How much do the electrons of At⁷³⁺ repel?

At⁷³⁺ (magnesium-like astatine) has 12 electrons and a fixed nucleus, with H = Σᵢ(−½∇ᵢ² − 85/rᵢ) + W (continuum, nonrelativistic, atomic units), where W sums 1/rᵢⱼ over 66 pairs. Bound ⟨W⟩ and ⟨Σ1/rᵢ⟩ in an exact ground state, of energy E.

Bounds are rounded outwards (lower ones down, upper ones up). The gap and percentages come from the printed numbers.

The Hartree–Fock determinant [Ne] 3s² ¹S gives E ≤ −14375. So for any number t, a lower bound L on H + tW gives, in the ground state, t⟨W⟩ ≥ L − E ≥ L + 14375. Smearing the 12 electrons to Gaussians of width s lowers their repulsion, and their difference from a screening charge (charges q shaped like exp(−r²/a²)) has a positive Coulomb energy. Dropping that square gives Onsager's inequality W ≥ Σᵢu(rᵢ) − D, with u(r) = maxₛ[Σq erf(r/√(a² + s²))/r − 1/(√(2π)s)] and D = ΣΣqq′/√(π(a² + a′²)). That leaves independent electrons, whose lowest levels we add up. At t = 0, (q, a) = (1.8, 0.018), (6.5, 0.053), (3.6, 0.13) gives D ≤ 909.27 (the unrounded sum of self-energies near 71.8, 318, 39.8 and cross terms near 236, 55.7, 188). At a few radii, with one term for each Gaussian and the smeared electron's self-energy last, adding the terms as rounded:

r | best s | u(r) | screened charge 85 − ru
0.01 | 0.013 | 86 + 133 + 31 − 31 = 219 | 82.8
0.02 | 0.015 | 70 + 128 + 31 − 27 = 202 | 81.0
0.05 | 0.025 | 35.2 + 100.4 + 29.3 − 16.0 = 148.9 | 77.6
0.1 | 0.046 | 17.9 + 62.1 + 25.0 − 8.7 = 96.3 | 75.4
0.2 | 0.096 | 9.0 + 32.2 + 16.6 − 4.2 = 53.6 | 74.3
0.5 | 0.26 | 3.58 + 12.90 + 7.09 − 1.53 = 22.04 | 74.0

Lower bounds on the filled levels of −½∇² − 85/r + u are 1s² −3407.75, 2s² −775.74, 2p⁶ −762.23, 3s² −328.73, so E ≥ −13597.82 − 909.27 ≥ −14508. That gap, 133 or 0.93% of the upper bound's size, gets divided by t, so t can't be small, while a large t distorts the atom.

The ground state's kinetic energy is |E| (virial theorem), so rescaling it gives the sharper 2|E| − t⟨W⟩ ≤ 2√(|E||L|). As |E| − √(|E||L|) grows with |E| here, 14375 may stand for |E|. The table shows both versions.

t | L | ⟨W⟩, plain | ⟨W⟩, rescaled
−1 | −15253 | ≤ 878 | ≤ 865
−0.95 | −15215 | ≤ 885 | ≤ 872
−0.7 | −15026 | ≤ 930 | ≤ 920
−0.5 | −14877 | ≤ 1004 | ≤ 996
−0.2 | −14654 | ≤ 1395 | ≤ 1389
0.7 | −14005 | ≥ 528 | ≥ 532
1.5 | −13450 | ≥ 616 | ≥ 626
2 | −13114 | ≥ 630 | ≥ 644
3 | −12467 | ≥ 636 | ≥ 658
5 | −11281 | ≥ 618 | ≥ 656
7 | −10254 | ≥ 588 | ≥ 638

At t = −1, the repulsion is gone, and L = −85²(2/2 + 8/8 + 2/18). Hence ⟨W⟩ ≤ 2(14375 − √(14375 × 15253))/(−1) ≤ 865.

At t = 3, with u and D multiplied by 4, (q, a) = (1.9, 0.019), (6.6, 0.061), (3.5, 0.17) gives 4D ≤ 3196.34 (the unrounded sum of self-energies near 303, 1140, 115 and cross terms near 886, 175, 577) and, per electron, the lower bounds 1s² −2868.66, 2s² −438.73, 2p⁶ −394.88, 3s² −143.26, so H + tW ≥ −9270.58 − 3196.34 ≥ −12467. Hence ⟨W⟩ ≥ 2(14375 − √(14375 × 12467))/3 ≥ 658.

So 658 ≤ ⟨W⟩ ≤ 865, around the determinant's 855. The width is 24% of that value and 1.6 times the energy gap, and rescaling removed 14% of the plain interval. The virial theorem also gives 85⟨Σ1/rᵢ⟩ = ⟨W⟩ + 2|E|, so ⟨Σ1/rᵢ⟩ is between (658 + 28750)/85 ≥ 345.9 and (865 + 29016)/85 ≤ 351.6. The determinant has 2 × 84.49 + 2 × 20.29 + 6 × 20.24 + 2 × 8.66 ≈ 348.3, subshell by subshell. The ratio of repulsion to nuclear attraction, ⟨W⟩/(⟨W⟩ + 2|E|), lies between 0.022 and 0.030.